Ising model on the stacked triangular lattice, with J₁, J₂, J₃, J₃′, J₅ and h

The infinite stacked triangular lattice consists of the integer points (x, y, z), with metric R² = x² + xy + y² + 2z². Each site has a spin σ = ±1, and H = Σ J σᵢσⱼ − Σ h σᵢ, counting each pair once, with couplings labelled by symmetry class.

class | R² | example | pairs per site
1 | 1 | (0,0,0) to (1,0,0) | 3
2 | 2 | (0,0,0) to (0,0,1) | 1
3 | 3 | (0,0,0) to (1,0,1), Δz = ±1 | 6
3′ | 3 | (0,0,0) to (1,1,0), Δz = 0 | 3
5 | 5 | (0,0,0) to (1,1,1) | 6

Bound the ground-state energy per site, E₀, for (J₁, J₂, J₃, J₃′, J₅, h) = (−3, 2, 1, 1, −1, 3), (3, 2, 1, −1, 1, 42), (12, 2, −2, 4, 3, 101), (8, 4, 2, 1, 2, 99), (5, 3, 5, 2, −2, 4) and (12, 6, 3, 5, −3, 102).

With spatial averages M = ⟨σ⟩ and C = ⟨σᵢσⱼ⟩, the energy per site is E = 3J₁C₁ + J₂C₂ + 6J₃C₃ + 3J₃′C₃′ + 6J₅C₅ − hM. An inequality that holds in every state of a small cluster can be averaged over all the cluster's symmetry images. That makes it a linear constraint on these moments in any configuration, periodic or not. Below, a, b, c, … are the values on a cluster's sites, in order, and brackets give the classes of their pairs. Each step adds a constraint that the last optimum violates, and minimizes E again. The steps were picked from a wider search, with the final certificate known.

For (−3, 2, 1, 1, −1, 3), E = −3M − 9C₁ + 2C₂ + 6C₃ + 3C₃′ − 6C₅. Term by term, E ≥ −29 at the moments (M, C₁, C₂, C₃, C₃′, C₅) = (1, 1, −1, −1, −1, 1).
On the pair a (0,0,0), b (0,0,1) [in class 2], L₁ = ⟨(1−a)(1−b)⟩ = 1 − 2M + C₂ ≥ 0. It was −2 at the last optimum; now linear programming gives E ≥ −26 at (0, 1, −1, −1, −1, 1).
On the triangle a (0,0,0), b (1,0,0), c (1,1,1) [ab in class 1; bc in 3; ac in 5], ⟨(b+c−a)²⟩ = 3 − 2C₁ + 2C₃ − 2C₅ ≥ 1, as the sum is odd, so L₂ = 1 − C₁ + C₃ − C₅ ≥ 0. It was −2; now E ≥ −14 at (0, 1, −1, −1, −1, −1).
On (0,0,0), (1,0,0), (1,1,0) [ab, bc in 1; ac in 3′], (a−b+c)² ≥ 1 gives L₃ = 1 − 2C₁ + C₃′ ≥ 0. It was −2; now E ≥ −11 at (0, 0, −1, −1, −1, 0).
On (0,0,0), (1,1,0), (1,0,1) [ac, bc in 3; ab in 3′], (a+b+c)² ≥ 1 gives L₄ = 1 + 2C₃ + C₃′ ≥ 0. It was −2, but (0, 0, −1, 0, −1, 1) still reaches −11.
On (0,1,0), (1,2,0), (2,0,1) [ab in 3′; ac, bc in 5], (a+b−c)² ≥ 1 gives L₅ = 1 + C₃′ − 2C₅ ≥ 0. It was −2; now E ≥ −10 at (0, 1/3, −1, −1/3, −1/3, 1/3).
The certificate is E + 10 = (3/2)L₁ + 5L₂ + 2L₃ + (1/2)L₄ + (1/2)L₅ + (1/2)(1 + C₂), in which no term is negative. From above, a search of periodic cells suggests σ = −1 only where y + 2z ≡ 0, 1 mod 4 (4-site cell). Per cell 4 of 12, 4 of 4, 16 of 24, 8 of 12 and 8 of 24 pairs are antiparallel, which matches the optimum, so E₀ = −10.
Relative to the ordering energy (a uniformly random configuration’s energy minus this one’s), 10, the gap went 190%, 160%, 40%, 10%, 10%, 0, and dropping one constraint reopens it to 30% (L₁), 100% (L₂), 40% (L₃), 10% (L₄) or 10% (L₅). For general couplings the multipliers are h/2 on L₁, 2J₃ − J₁ − 2J₃′ − 2J₅ on L₂, J₃′ + J₅ − J₁ − J₃ on L₃, (J₁ + 4J₃ + 2J₃′ + 2J₅)/2 on L₄, (J₁ − 2J₃ + 2J₃′ − 4J₅)/2 on L₅ and (2J₂ − h)/2 on (1 + C₂). Varying h alone, the proof holds for 0 ≤ h ≤ 4.

For (3, 2, 1, −1, 1, 42), E = −42M + 9C₁ + 2C₂ + 6C₃ − 3C₃′ + 6C₅. With L₁ to L₅, E ≥ −64 at (1, −1, 1, −1, 1, −1).
On (0,0,0), (1,0,0) [in class 1], L₆ = ⟨(1−a)(1−b)⟩ = 1 − 2M + C₁ ≥ 0. It was −2; now E ≥ −46 at (1, 1, 1, −1, 1, −1).
On (0,0,0), (1,1,1) [in class 5], L₇ = ⟨(1−a)(1−b)⟩ = 1 − 2M + C₅ ≥ 0. It was −2; now E ≥ −30 at (1/2, 0, 0, −1, 1, 0).
On (0,0,0), (1,0,1) [in class 3], L₈ = ⟨(1−a)(1−b)⟩ = 1 − 2M + C₃ ≥ 0. It was −1; now E ≥ −26 at (0, −1, −1, −1, 1, −1).
On (0,0,0), (1,0,0), (0,1,0) [all pairs in class 1], (a+b+c)² ≥ 1 gives L₉ = 1 + 3C₁ ≥ 0. It was −2; now E ≥ −74/3 at (1/3, −1/3, −1/3, −1/3, 1, −1/3).
On the parallelogram a (0,0,0), b (0,1,0), c (1,0,1), d (1,1,1) [ab, cd in 1; ac, bc, bd in 3; ad in 5], ⟨(a+b+c+d−1)²⟩ = 5 − 8M + 4C₁ + 6C₃ + 2C₅ ≥ 1, so L₁₀ = 2 − 4M + 2C₁ + 3C₃ + C₅ ≥ 0. It was −4/3; now E ≥ −24 at (1/2, 0, 0, 0, 1, 0).
On a (0,0,0), b (1,0,0), c (0,1,0), d (0,0,1), e (1,0,1) [ab, ac, bc, de in 1; ad, be in 2; ae, bd, cd, ce in 3], ⟨(a+b+c+d+e−2)²⟩ = 9 − 20M + 8C₁ + 4C₂ + 8C₃ ≥ 1, so L₁₁ = 2 − 5M + 2C₁ + C₂ + 2C₃ ≥ 0. It was −1/2; now E ≥ −118/5 at (3/5, 1/5, 1/5, 1/5, 1, 1/5).
On the octahedron a (0,0,0), b (1,0,0), c (0,1,0), d (1,0,1), e (0,1,1), f (1,1,1) [ab, ac, bc, de, df, ef in 1; bd, ce in 2; ad, ae, be, bf, cd, cf in 3; af in 5], ⟨(a+b+c+d+e+f−3)²⟩ = 15 − 36M + 12C₁ + 4C₂ + 12C₃ + 2C₅ ≥ 1, so L₁₂ = 7 − 18M + 6C₁ + 2C₂ + 6C₃ + C₅ ≥ 0. It was −4/5; now E ≥ −70/3 at (2/3, 1/3, 1/3, 1/3, 1, 1/3).
The certificate is E + 70/3 = (4/3)L₁ + 7L₆ + (17/3)L₇ + 4L₈ + (1/3)L₁₂ + 3(1 − C₃′). Take σ = −1 only where 2x − 2y + 3z ≡ 0 mod 6 (6-site cell). Per cell 6 of 18, 2 of 6, 12 of 36, 0 of 18 and 12 of 36 pairs are antiparallel, which matches the optimum, so E₀ = −70/3.
Relative to the ordering energy, 70/3, the gap went 174%, 97%, 29%, 11%, 5.7%, 2.9%, 1.1%, 0, and dropping one constraint reopens it to 11% (L₁), 20% (L₆), 46% (L₇), 5.7% (L₈) or 1.1% (L₁₂). As C₅ = 1/3 − (1/3)L₁ − L₆ + (5/6)L₇ − L₈ + (1/6)L₁₂, any configuration within ε of E₀ has 1/3 − (1/4)ε ≤ C₅ ≤ 1/3 + (1/2)ε.

For (12, 2, −2, 4, 3, 101), E = −101M + 36C₁ + 2C₂ − 12C₃ + 12C₃′ + 18C₅. With L₁ to L₁₂, E ≥ −229/3 at (1/3, −1/3, −1/3, 1, −1, −1/3).
On (0,0,0), (0,1,0), (1,0,1) [ab in 1; ac, bc in 3], (a+b−c)² ≥ 1 gives L₁₃ = 1 + C₁ − 2C₃ ≥ 0. It was −4/3; now E ≥ −137/2 at (1/2, 0, 0, 1/2, −1, 0).
On (0,0,0), (1,1,0) [in class 3′], L₁₄ = ⟨(1−a)(1−b)⟩ = 1 − 2M + C₃′ ≥ 0. It was −1; now E ≥ −181/3 at (1/3, −1/3, −1/3, 1/3, −1/3, −1/3).
On a (0,0,0), b (1,0,0), c (0,1,0), d (1,1,0), e (1,0,1), f (0,1,1) [ab, ac, bc, bd, cd, ef in 1; be, cf in 2; ae, af, bf, ce, de, df in 3; ad in 3′], ⟨(a+b+c+d−e−f−1)²⟩ = 7 − 4M + 12C₁ − 4C₂ − 12C₃ + 2C₃′ ≥ 1, so L₁₅ = 3 − 2M + 6C₁ − 2C₂ − 6C₃ + C₃′ ≥ 0. It was −4/3; now E ≥ −55 at (1/3, −2/9, −1/3, 2/9, −1/3, −1/3).
On a (2,0,0), b (0,1,0), c (1,2,0), d (2,0,1), e (0,1,1), f (1,2,1) [ad, be, cf in 2; ab, ac, bc, de, df, ef in 3′; ae, af, bd, bf, cd, ce in 5], ⟨(a+b+c+d+e+f−3)²⟩ = 15 − 36M + 6C₂ + 12C₃′ + 12C₅ ≥ 1, so L₁₆ = 7 − 18M + 3C₂ + 6C₃′ + 6C₅ ≥ 0. It was −4; now E ≥ −154/3 at (2/3, 1/3, 1/3, 5/9, 1/3, 1/3).
The certificate is E + 154/3 = (5/4)L₁ + 24L₆ + (17/2)L₇ + (1/2)L₁₄ + 2L₁₅ + (19/12)L₁₆. Take σ = −1 only where 3x + 2y + 3z ≡ 0 mod 6 (6-site cell). Per cell 6 of 18, 2 of 6, 8 of 36, 6 of 18 and 12 of 36 pairs are antiparallel, which matches the optimum, so E₀ = −154/3.
Relative to the ordering energy, 154/3, the gap went 49%, 33%, 18%, 7.1%, 0, and dropping one constraint reopens it to 0.65% (L₁), 5.2% (L₆), 15% (L₇), 0.32% (L₁₄), 12% (L₁₅) or 7.1% (L₁₆). The simpler choice of σ = −1 only where 2x + y + 2z ≡ 0 mod 4 (4-site cell) has moments (1/2, 0, 0, 1/3, 1/3, 0), so the certificate's nonzero terms are L₁₄ = 1/3 and L₁₅ = 1/3, and it lies (1/2)·(1/3) + 2·(1/3) = 5/6 above the lower bound.

For (8, 4, 2, 1, 2, 99), E = −99M + 24C₁ + 4C₂ + 12C₃ + 3C₃′ + 12C₅. With L₁ to L₁₆, E ≥ −143/3 at (2/3, 1/3, 1/3, 1/3, 1/3, 1/3).
On a (0,0,0), b (1,0,0), c (0,1,0), d (1,1,0), e (0,0,1), f (1,0,1), g (0,1,1), k (1,1,1) [ab, ac, bc, bd, cd, ef, eg, fg, fk, gk in 1; ae, bf, cg, dk in 2; af, ag, be, bg, bk, ce, cf, ck, df, dg in 3; ad, ek in 3′; ak, de in 5], ⟨(a+b+c+d+e+f+g+k−5)²⟩ = 33 − 80M + 20C₁ + 8C₂ + 20C₃ + 4C₃′ + 4C₅ ≥ 1, so L₁₇ = 8 − 20M + 5C₁ + 2C₂ + 5C₃ + C₃′ + C₅ ≥ 0. It was −2/3; now E ≥ −187/4 at (3/4, 1/2, 1/2, 1/2, 1/2, 1/2).
The certificate is E + 187/4 = (5/4)L₁ + (137/8)L₆ + (85/8)L₇ + (41/8)L₈ + (13/8)L₁₄ + (11/8)L₁₇. Take σ = −1 only at (0,0,0), with periods (2,0,0), (0,2,0), (0,0,2) (8-site cell). Per cell 6 of 24, 2 of 8, 12 of 48, 6 of 24 and 12 of 48 pairs are antiparallel, which matches the optimum, so E₀ = −187/4.
Relative to the ordering energy, 187/4, the gap went 2.0%, 0, and dropping one constraint reopens it to 2.7% (L₁), 5.4% (L₆), 18% (L₇), 2.4% (L₈), 0.77% (L₁₄) or 2.0% (L₁₇). As C₃ = 1/2 − (1/2)L₁ − (5/4)L₆ − (1/4)L₇ − (1/4)L₈ − (1/4)L₁₄ + (1/4)L₁₇, any configuration within ε of E₀ has 1/2 − (2/5)ε ≤ C₃ ≤ 1/2 + (2/11)ε.

For (5, 3, 5, 2, −2, 4), E = −4M + 15C₁ + 3C₂ + 30C₃ + 6C₃′ − 12C₅. With L₁ to L₁₇, E ≥ −104/3 at (−1/3, −1/3, −1, −1, 1, 1/3).
On the sites of L₁₃, (a+b+c)² ≥ 1 gives L₁₈ = 1 + C₁ + 2C₃ ≥ 0. It was −4/3; now E ≥ −24 at (0, 0, −1, −1/2, 0, 1/2).
On (0,0,0), (1,0,0), (0,0,1) [ab in 1; ac in 2; bc in 3], (a+b+c)² ≥ 1 gives L₁₉ = 1 + C₁ + C₂ + C₃ ≥ 0. It was −1/2; now E ≥ −229/10 at (1/10, 0, −1/2, −1/2, 0, 1/2).
On the sites of L₁₁, ⟨(a+b+c+d+e)²⟩ = 5 + 8C₁ + 4C₂ + 8C₃ ≥ 1, so L₂₀ = 1 + 2C₁ + C₂ + 2C₃ ≥ 0. It was −1/2; now E ≥ −109/5 at (1/5, 0, 0, −1/2, 0, 1/2).
On a (0,0,0), b (1,0,0), c (0,1,0), d (0,0,1), e (1,0,1), f (0,1,1) [ab, ac, bc, de, df, ef in 1; ad, be, cf in 2; ae, af, bd, bf, cd, ce in 3], ⟨(a+b+c+d+e+f−1)²⟩ = 7 − 12M + 12C₁ + 6C₂ + 12C₃ ≥ 1, so L₂₁ = 1 − 2M + 2C₁ + C₂ + 2C₃ ≥ 0. It was −2/5; now E ≥ −21 at (0, 0, 0, −1/2, 0, 1/2).
On a (0,0,0), b (1,0,0), c (2,0,0), d (0,1,0), e (1,−1,1), f (1,0,1), g (0,1,1), k (1,1,1), add these lines, whose means follow the arrows:
  ab + fk − (bc + ef) → 0, in class 1
  2(be + cf) + ae + af + ag + bg + bk + ck + df + dk → 12C₃
  cd + eg → 2C₃′
  −(cg + de) − 2ce → −4C₅
Over 2⁸ states the least sum is −6, so L₂₂ = 3 + 6C₃ + C₃′ − 2C₅ ≥ 0. It was −1; now E ≥ −20 at (0, −1/3, 1/3, −1/3, −1/3, 1/3).
The certificate is E + 20 = 5L₅ + 9L₁₈ + L₂₀ + 2L₂₁ + L₂₂. Take σ = −1 only where x − y + 3z ≡ 0, 1, 4 mod 6 (6-site cell). Per cell 12 of 18, 2 of 6, 24 of 36, 4 of 18 and 4 of 36 pairs are antiparallel, and the moments are (0, −1/3, 1/3, −1/3, 5/9, 7/9), so E₀ = −20.
Relative to the ordering energy, 20, the gap went 73%, 20%, 15%, 9.0%, 5.0%, 0, and dropping one constraint reopens it to 20% (L₅), 3.3% (L₂₀), 4.0% (L₂₁) or 5.0% (L₂₂). Dropping just L₁₈ costs nothing. The simpler choice of σ = −1 only where x − y ≡ 0 mod 3 (3-site cell) has moments (1/3, −1/3, 1, −1/3, 1, 1), so the certificate's nonzero term is L₂₀ = 2/3, and it lies 2/3 above the lower bound.

For (12, 6, 3, 5, −3, 102), E = −102M + 36C₁ + 6C₂ + 18C₃ + 15C₃′ − 18C₅. With L₁ to L₂₂, E ≥ −111/2 at (1/2, 0, 3/4, 0, 0, 1/2).
On a (1,−1,0), b (2,−1,0), c (0,0,0), d (1,0,0), e (2,0,0), f (0,1,0), g (1,1,0), k (0,0,1), l (1,0,1), m (1,1,1), add:
  −2b − 3(k + m) − 5(a + c + d + e + g + l) − 8f → −46M
  ab + ac + ad + bd + be + cd + cf + de + df + dg + eg + fg → 12C₁
  dl → C₂
  3(fk + fm) + al + bl + cl + el + fl + gl → 12C₃
  3km + ae + af + bc + bg + cg + ef → 9C₃′
  −3(bk + bm) → −6C₅
  ag + ce − 2bf → 0, in a further class 4, with R² = 4
Over 2¹⁰ states the least sum is −22, so L₂₃ = 22 − 46M + 12C₁ + C₂ + 12C₃ + 9C₃′ − 6C₅ ≥ 0. It was −13/4; now E ≥ −109/2 at (1/2, 0, 0, 1/4, 1/6, 7/12).
On the sites of L₂₁, ⟨(a+b+c+d+e+f−3)²⟩ = 15 − 36M + 12C₁ + 6C₂ + 12C₃ ≥ 1, so L₂₄ = 7 − 18M + 6C₁ + 3C₂ + 6C₃ ≥ 0. It was −1/2; now E ≥ −54 at (1/2, 0, 0, 1/3, 0, 1/2).
On the tetrahedron a (−1,0,0), b (0,0,0), c (0,1,0), d (1,−1,1) [ab, bc in 1; bd in 3; ac in 3′; ad, cd in 5], ⟨(a+b+c−d−1)²⟩ = 5 − 4M + 4C₁ − 2C₃ + 2C₃′ − 4C₅ ≥ 1, so L₂₅ = 2 − 2M + 2C₁ − C₃ + C₃′ − 2C₅ ≥ 0. It was −1/3; now E ≥ −161/3 at (2/3, 1/3, 1/3, 1/3, 5/9, 7/9).
The certificate is E + 161/3 = (3/2)L₁ + 5L₅ + 15L₆ + L₂₃ + (7/6)L₂₄ + L₂₅. Take σ = −1 only where x − y + 3z ≡ 0 mod 6 (6-site cell). Per cell 6 of 18, 2 of 6, 12 of 36, 4 of 18 and 4 of 36 pairs are antiparallel, which matches the optimum, so E₀ = −161/3.
Relative to the ordering energy, 161/3, the gap went 3.4%, 1.6%, 0.62%, 0, and dropping one constraint reopens it to 0.13% (L₆), 3.4% (L₂₃), 0.70% (L₂₄) or 0.62% (L₂₅). Dropping just L₁ or L₅ costs nothing. For general couplings the multipliers are (2J₂ + h − 6J₁ − 12J₃)/4 on L₁, (h − 6J₁ − 2J₂ − 13J₃′ − 19J₅)/2 on L₅, (3h − 12J₁ − 6J₂ − 12J₃ − 30J₃′ − 30J₅)/2 on L₆, (J₃′ + J₅)/2 on L₂₃, (6J₁ + 2J₂ + 12J₃ − 2J₃′ − 2J₅ − h)/12 on L₂₄ and (6J₁ + 2J₂ + 10J₃′ + 10J₅ − h)/2 on L₂₅. Varying h alone, the proof holds for 96 ≤ h ≤ 104.

The searches whose results were kept took 2 s.